Where are the electrons of Tl⁴⁰⁺?

Tl⁴⁰⁺ (niobium-like thallium) has 41 electrons and a fixed nucleus, with H = Σᵢ(−½∇ᵢ² − 81/rᵢ) + W (continuum, nonrelativistic, atomic units), where W sums 1/rᵢⱼ over 820 pairs. Let n count the electrons within R of the nucleus. Bound ⟨n⟩ in an exact ground state, of energy E, for R = 0.025, 0.087, 0.26 and 0.57 bohr.

Bounds are rounded outwards (lower ones down, upper ones up). The gap and percentages come from the printed numbers.

The Hartree–Fock determinant [Kr] 4d⁵ ⁶S gives E ≤ −17972. So for any number t, a lower bound L on H + tn gives, in the ground state, t⟨n⟩ ≥ L − E ≥ L + 17972. Smearing the 41 electrons to Gaussians of width s lowers their repulsion, and their difference from a screening charge (charges q shaped like exp(−r²/a²)) has a positive Coulomb energy. Dropping that square gives Onsager's inequality W ≥ Σᵢu(rᵢ) − D, with u(r) = maxₛ[Σq erf(r/√(a² + s²))/r − 1/(√(2π)s)] and D = ΣΣqq′/√(π(a² + a′²)). That leaves independent electrons, whose lowest levels we add up. At t = 0, (q, a) = (1.7, 0.018), (5.7, 0.05), (16.4, 0.13), (17.1, 0.32) gives D ≤ 4074.07 (the unrounded sum of self-energies near 64.1, 259, 825, 365 and cross terms near 206, 240, 102, 757, 340, 916). At a few radii, with one term for each Gaussian and the smeared electron's self-energy last, adding the terms as rounded:

r | best s | u(r) | screened charge 81 − ru
0.01 | 0.013 | 81 + 123 + 141 + 60 − 31 = 374 | 77.3
0.02 | 0.015 | 66 + 117 + 140 + 60 − 27 = 356 | 73.9
0.05 | 0.024 | 33.4 + 90.9 + 133.6 + 59.6 − 16.6 = 300.9 | 66.0
0.1 | 0.038 | 17.0 + 55.6 + 115.4 + 58.0 − 10.5 = 235.5 | 57.5
0.2 | 0.067 | 8.5 + 28.5 + 77.6 + 52.4 − 6.0 = 161.0 | 48.8
0.5 | 0.18 | 3.40 + 11.40 + 32.75 + 32.35 − 2.22 = 77.68 | 42.2
1 | 0.42 | 1.70 + 5.70 + 16.38 + 16.97 − 0.95 = 39.80 | 41.2

Lower bounds on the filled levels of −½∇² − 81/r + u are 1s² −2921.84, 2s² −551.78, 2p⁶ −535.17, 3s² −181.85, 3p⁶ −173.94, 3d¹⁰ −159.03, 4s² −82.99, 4p⁶ −79.41, 4d⁵ −72.90, so E ≥ −14162.84 − 4074.07 ≥ −18237. That gap, 265 or 1.5% of the upper bound's size, gets divided by t, so t can't be small, while a large t distorts the atom.

The term tn is a barrier of radius R for t > 0, which bounds the count from below, and a well for t < 0, which bounds it from above. The screening is refitted each time. The table has the best t tried from a round series, and, if that gives information, a smaller and a larger one.

R | t | L | count
0.025 | 700 | −16893 | ≥ 1.5
0.025 | 1500 | −15535 | ≥ 1.6
0.025 | 3000 | −13635 | ≥ 1.4
0.025 | −500 | −19293 | ≤ 2.7
0.025 | −1000 | −20438 | ≤ 2.5
0.025 | −2000 | −23084 | ≤ 2.6
0.087 | 150 | −16793 | ≥ 7.8
0.087 | 300 | −15505 | ≥ 8.2
0.087 | 700 | −13203 | ≥ 6.8
0.087 | −100 | −19294 | ≤ 13.3
0.087 | −200 | −20437 | ≤ 12.4
0.087 | −500 | −24542 | ≤ 13.2
0.26 | 50 | −16869 | ≥ 22.0
0.26 | 100 | −15605 | ≥ 23.6
0.26 | 200 | −13870 | ≥ 20.5
0.26 | −30 | −19093 | ≤ 37.4
0.26 | −70 | −20355 | ≤ 34.1
0.26 | −150 | −23322 | ≤ 35.7
0.57 | 20 | −17445 | ≥ 26.3
0.57 | 50 | −16364 | ≥ 32.1
0.57 | 100 | −14891 | ≥ 30.8
0.57 | −1000 | −59173 | ≤ 41.3 (no information)

For the barrier of height 100 and radius 0.26, (q, a) = (1.7, 0.018), (6.4, 0.053), (11.9, 0.14), (20.9, 0.36) gives D ≤ 3467.65 and, per electron, the lower bounds 1s² −2854.05, 2s² −477.77, 2p⁶ −462.53, 3s² −122.86, 3p⁶ −112.83, 3d¹⁰ −92.83, 4s² −70.46, 4p⁶ −66.93, 4d⁵ −60.81, so H + tn ≥ −12136.37 − 3467.65 ≥ −15605. Hence ⟨n⟩ ≥ (−15605 + 17972)/100 ≥ 23.6. Keeping the screening of t = 0 would give only 23.0.

For the well of depth 70 and radius 0.26, (q, a) = (1.6, 0.018), (5.4, 0.049), (21.2, 0.15), (12.6, 0.21) gives D ≤ 4681.72 and, per electron, the lower bounds 1s² −2975.54, 2s² −602.35, 2p⁶ −586.08, 3s² −227.95, 3p⁶ −221.04, 3d¹⁰ −207.64, 4f¹³ −87.81, so H + tn ≥ −15672.33 − 4681.72 ≥ −20355. Hence ⟨n⟩ ≤ (−20355 + 17972)/(−70) ≤ 34.1. Keeping the screening of t = 0 would give only 34.8.

Taking the best rows, and that the count lies between 0 and 41:

R | subshells with ⟨r⟩ < R | determinant's count | certified count | enclosed charge 81 − ⟨n⟩
0.025 | 1s | 2.0 | 1.6 to 2.5 | 78.5 to 79.4
0.087 | 1s 2s 2p | 10.1 | 8.2 to 12.4 | 68.6 to 72.8
0.26 | 1s 2s 2p 3s 3p 3d | 27.9 | 23.6 to 34.1 | 46.9 to 57.4
0.57 | 1s 2s 2p 3s 3p 3d 4s 4p 4d | 40.0 | 32.1 to 41.0 | 40.0 to 48.9

The intervals span 45%, 42%, 38% and 22% of the determinant's counts. On average at most 8.9 electrons lie beyond 0.57 bohr.